An expectation value from energy bounds for a Coulomb-plus-quartic potential in three dimensions

(a) A particle in three dimensions has H = −∇² + V with V = 9r⁴ − 1/r (ħ²/2m = 1). E₀ is its lowest energy. Enclose ⟨1/r⟩₀, the average in the eigenstate of energy E₀.
(b) As in (a), with V = 9r⁴ − 2/r.
(c) As in (a), with V = 9r⁴ − 6/r.

Bounds are rounded outwards (lower ones down, upper ones up). Gaps and percentages come from the rounded numbers as printed.

(a) The ground state has no node, so work among radial states. Here ∇²ψ = ψ″ + 2ψ′/r, with weight r².

If H + λO ≥ e, then E₀ + λ⟨O⟩₀ ≥ e. With an upper bound on E₀, each sign of λ bounds ⟨O⟩₀ from one side. Here O = 1/r. The state ψ = e^(−a²r²/2) has ⟨rⁿ⁺²⟩/⟨rⁿ⟩ = (n + 3)/(2a²) and ⟨r⟩ = 2/(√π·a), and kinetic energy 3a²/2. So ⟨H⟩ = 3a²/2 + 135/(4a⁴) − 2a/√π, which has a minimum near a = 1.95, and a = 2 gives E₀ ≤ 6 + 135/64 − 4/√π = 519/64 − 4/√π < 5.853. That decimal is used below.

For real W(r), integrating ‖ψ′ + Wψ‖² by parts gives H = A†A + U, with A = d/dr + W and U = V + div W − W², where div W = W′ + 2W/r (it is enough to treat ψ that vanish near r = 0). As A†A ≥ 0, H ≥ inf U, and a number lies under U if the difference can be written with no negative term.

With λ = 1, V becomes 9r⁴. For W = 21r²/10 + 7r/5 + 11/40,
  div W = 42r/5 + 21/5 + 11/(20r) and W² = 441r⁴/100 + 147r³/25 + 623r²/200 + 77r/100 + 121/1600
  U = 459r⁴/100 − 147r³/25 − 623r²/200 + 763r/100 + 6599/1600 + 11/(20r)
  r(U − 3109/400) = 459r⁵/100 − 147r⁴/25 − 623r³/200 + 763r²/100 − 5837r/1600 + 11/20 = (r − 5/6)²[(459/100)r(r − 1/3)² + (483/100)(r − 2/5)² + 3r/2000 + 12/625] + 8r²/375 ≥ 0
so H + O ≥ 3109/400 > 7.77. Hence ⟨O⟩₀ ≥ (3109/400 − 5.853) = 3839/2000 > 1.91.

With λ = −1, V becomes 9r⁴ − 2/r. For W = 11r²/4 + 23/16,
  div W = 11r + 23/(8r) and W² = 121r⁴/16 + 253r²/32 + 529/256
  U = 23r⁴/16 − 253r²/32 + 11r − 529/256 + 7/(8r)
  r(U − 623/192) = 23r⁵/16 − 253r³/32 + 11r² − 4079r/768 + 7/8 = (r − 2/5)²[(23/16)r(r − 1)² + (161/40)(r − 43/40)² + 9063/64000] + (1/4)(r − 13/20)² + 269r/96000 + 499/200000 ≥ 0
so H − O ≥ 623/192 > 3.24. Hence ⟨O⟩₀ ≤ (623/192 − 5.853)/(−1) = 62597/24000 < 2.61.

So 1.91 ≤ ⟨1/r⟩₀ ≤ 2.61, a gap of 41% of the observable's standard deviation (1.69). Numerically (uncertified) ⟨1/r⟩₀ ≈ 2.180. On the same scale the lower bound misses it by 16%, and the upper by 25%.

(b) The state ψ = e^(−a²r²/2) has ⟨rⁿ⁺²⟩/⟨rⁿ⟩ = (n + 3)/(2a²) and ⟨r⟩ = 2/(√π·a), and kinetic energy 3a²/2. So ⟨H⟩ = 3a²/2 + 135/(4a⁴) − 4a/√π, which has a minimum near a = 2.04, and a = 2 gives E₀ ≤ 6 + 135/64 − 8/√π = 519/64 − 8/√π < 3.596. That decimal is used below.

With λ = 1, V becomes 9r⁴ − 1/r. For W = 87r²/40 + 21r/20 + 7/10,
  div W = 87r/10 + 63/20 + 7/(5r) and W² = 7569r⁴/1600 + 1827r³/400 + 1659r²/400 + 147r/100 + 49/100
  U = 6831r⁴/1600 − 1827r³/400 − 1659r²/400 + 723r/100 + 133/50 + 2/(5r)
  r(U − 1819/320) = 6831r⁵/1600 − 1827r⁴/400 − 1659r³/400 + 723r²/100 − 4839r/1600 + 2/5 = (r − 1/3)²[(6831/1600)r(r − 4/5)² + (20439/4000)(r − 5/6)² + 579r/40000 + 17/640] + 1/360 ≥ 0
so H + O ≥ 1819/320 > 5.68. Hence ⟨O⟩₀ ≥ (1819/320 − 3.596) = 16707/8000 > 2.08.

With λ = −1, V becomes 9r⁴ − 3/r. For W = 129r²/50 + 44/25,
  div W = 258r/25 + 88/(25r) and W² = 16641r⁴/2500 + 5676r²/625 + 1936/625
  U = 5859r⁴/2500 − 5676r²/625 + 258r/25 − 1936/625 + 13/(25r)
  r(U − 11/12) = 5859r⁵/2500 − 5676r³/625 + 258r²/25 − 30107r/7500 + 13/25 = (r − 1/3)²[(5859/2500)r(r − 1)² + (3906/625)(r − 4435/5208)² + 7451/173600] + (189/5000)(r − 5/9)² ≥ 0
so H − O ≥ 11/12 > 0.91. Hence ⟨O⟩₀ ≤ (11/12 − 3.596)/(−1) = 4019/1500 < 2.68.

So 2.08 ≤ ⟨1/r⟩₀ ≤ 2.68, a gap of 31% of the observable's standard deviation (1.92). Numerically (uncertified) ⟨1/r⟩₀ ≈ 2.353. On the same scale the lower bound misses it by 14%, and the upper by 17%.

(c) Take ψ = (1 + 5r/2)φ with φ = e^(−5r), so that ψ′/φ = −25r/2 − 5/2. Averaging over the normalized φ², ⟨rⁿ⁺¹⟩/⟨rⁿ⟩ = (n + 3)/10, so ⟨1/r⟩ = 5, ⟨r⟩ = 3/10, ⟨r²⟩ = 3/25, ⟨r⁴⟩ = 9/250, ⟨r⁵⟩ = 63/2500 and ⟨r⁶⟩ = 63/3125. Then
  norm = ⟨25r²/4 + 5r + 1⟩ = 3/4 + 3/2 + 1 = 13/4
  kinetic = ⟨625r²/4 + 125r/2 + 25/4⟩ = 75/4 + 75/4 + 25/4 = 175/4
  potential = ⟨225r⁶/4 + 45r⁵ + 9r⁴ − 75r/2 − 30 − 6/r⟩ = 567/500 + 567/500 + 81/250 − 45/4 − 30 − 30 = −34329/500
and E₀ ≤ (175/4 − 34329/500)/(13/4) = −958/125 < −7.66. That decimal is used below.

With λ = 1, V becomes 9r⁴ − 5/r. For W = 5/2,
  div W = 5/r and W² = 25/4
  U = 9r⁴ − 25/4
  U + 25/4 = 9r⁴ ≥ 0
so H + O ≥ −25/4 = −6.25. Hence ⟨O⟩₀ ≥ (−25/4 + 7.66) = 141/100 = 1.41.

With λ = −1, V becomes 9r⁴ − 7/r. For W = 7/2,
  div W = 7/r and W² = 49/4
  U = 9r⁴ − 49/4
  U + 49/4 = 9r⁴ ≥ 0
so H − O ≥ −49/4 = −12.25. Hence ⟨O⟩₀ ≤ (−49/4 + 7.66)/(−1) = 459/100 = 4.59.

So 1.41 ≤ ⟨1/r⟩₀ ≤ 4.59, a gap of 98% of the observable's standard deviation (3.25). Numerically (uncertified) ⟨1/r⟩₀ ≈ 3.430. On the same scale the lower bound misses it by 62%, and the upper by 36%.